Proving the ground-state spin of a seven-site cluster with 14 bonds as a site energy varies

The seven sites have one orbital each, and the 14 bonds are 1–2–…–7, 1–5, 1–7, 2–5, 2–6, 2–7, 3–6, 4–7 and 5–7. The Hamiltonian is H = −t Σ hᵢⱼ + U Σ nᵢ↑nᵢ↓, where hᵢⱼ = Σσ (c†ᵢσ cⱼσ + h.c.) hops along a bond. Here t = 1 and U = 4, so energies are in units of t.

Let H(λ) be this Hamiltonian with the energy of site 2 lowered by λ. E(S) is the finite model's lowest energy with eight electrons and total spin S. Which spin is lowest at each point of 0 ≤ λ ≤ 3?

Lower bounds are rounded down, intervals where the spin is proved are rounded inwards, and those that contain a crossing outwards. Percentages come from the printed intervals.

Values on a grid prove nothing in between, but each E is a minimum of functions linear in λ, and so is concave. It therefore lies above the chord through any two lower bounds, between their points, and below the straight line ⟨H(λ)⟩ of any one trial state, whose slope is that state's occupation of the shifted sites, with a minus sign. The lower bounds below come from verified Cholesky factorizations (the numbers of multiplets are 490 for S = 0 and 588 for S = 1; 1.9 s in all), and the lines from the lowest state at each point, rounded upwards.

λ | E(0) ≥ | line above E(0) | E(1) ≥ | line above E(1) | other spins ≥
0 | −2.1529 | −2.1528 − 1.0948λ | −2.1669 | −2.1668 − 1.0782λ | −1.4759
0.25 | −2.4316 | −2.1477 − 1.1353λ | −2.4420 | −2.1613 − 1.122λ | −1.7639
0.5 | −2.7208 | −2.1314 − 1.1785λ | −2.7281 | −2.1445 − 1.1668λ | −2.0579
0.8 | −3.0828 | −2.0944 − 1.2353λ | −3.0864 | −2.1082 − 1.2226λ | −2.4199
1 | −3.3339 | −2.0571 − 1.2767λ | −3.3348 | −2.0733 − 1.2614λ | −2.6680
1.1 | −3.4627 | −2.0341 − 1.2986λ | −3.4619 | −2.0524 − 1.2812λ | −2.7946
1.2 | −3.5937 | −2.0081 − 1.3212λ | −3.5911 | −2.0292 − 1.3014λ | −2.9230
1.5 | −4.0007 | −1.9103 − 1.3935λ | −3.9908 | −1.9447 − 1.364λ | −3.3221
2 | −4.7296 | −1.6839 − 1.5228λ | −4.7000 | −1.7535 − 1.4731λ | −4.0400
3 | −6.3702 | −1.1453 − 1.7416λ | −6.2805 | −1.2374 − 1.6809λ | −5.6460

The lines above E(0) from λ = 2 and 3 meet at λ ≈ 2.4616, at a height of −5.4324. The nearest rival chord, under E(1), is at −5.4296 there and clears both ends too, so S = 0 on that whole interval. Between λ = 0.8 and 1, the chord under E(0) minus the line −2.1082 − 1.2226λ above E(1) goes from 0.00348 to −0.0031, which gives S = 1 from 0.8 up to 0.905. The points were chosen one at a time, each near the middle of a stretch that was still open, skipping any where the two lowest E(S) nearly tie numerically at both ends. Using every interval's chords and the lines from its two ends, they decide this much:

point added | proved | share of the range left open
0 and 3 | S = 1 on (0, 0.04); S = 0 on (2.76, 3) | 91%
2 | S = 1 on (0, 0.06); S = 0 on (1.89, 3) | 61%
1 | S = 1 on (0, 0.135) and (0.991, 1.005); S = 0 on (1.813, 3) | 55%
0.5 | S = 1 on (0, 0.241), (0.271, 0.619) and (0.978, 1.005); S = 0 on (1.813, 3) | 40%
1.5 | S = 1 on (0, 0.241), (0.271, 0.619) and (0.978, 1.011); S = 0 on (1.381, 3) | 25%
1.2 | S = 1 on (0, 0.241), (0.271, 0.619) and (0.978, 1.021); S = 0 on (1.139, 3) | 17%
0.8 | S = 1 on (0, 0.241) and (0.271, 1.021); S = 0 on (1.139, 3) | 4.9%
1.1 | S = 1 on (0, 0.241) and (0.271, 1.03); S = 0 on (1.077, 3) | 2.6%
0.25 | S = 1 on (0, 1.03); S = 0 on (1.077, 3) | 1.6%

The triplet and the singlet cross somewhere in 1.030 ≤ λ ≤ 1.077. At λ = 1.1 their lines' slopes are −1.2812 and −1.2986, so raising λ favours the singlet.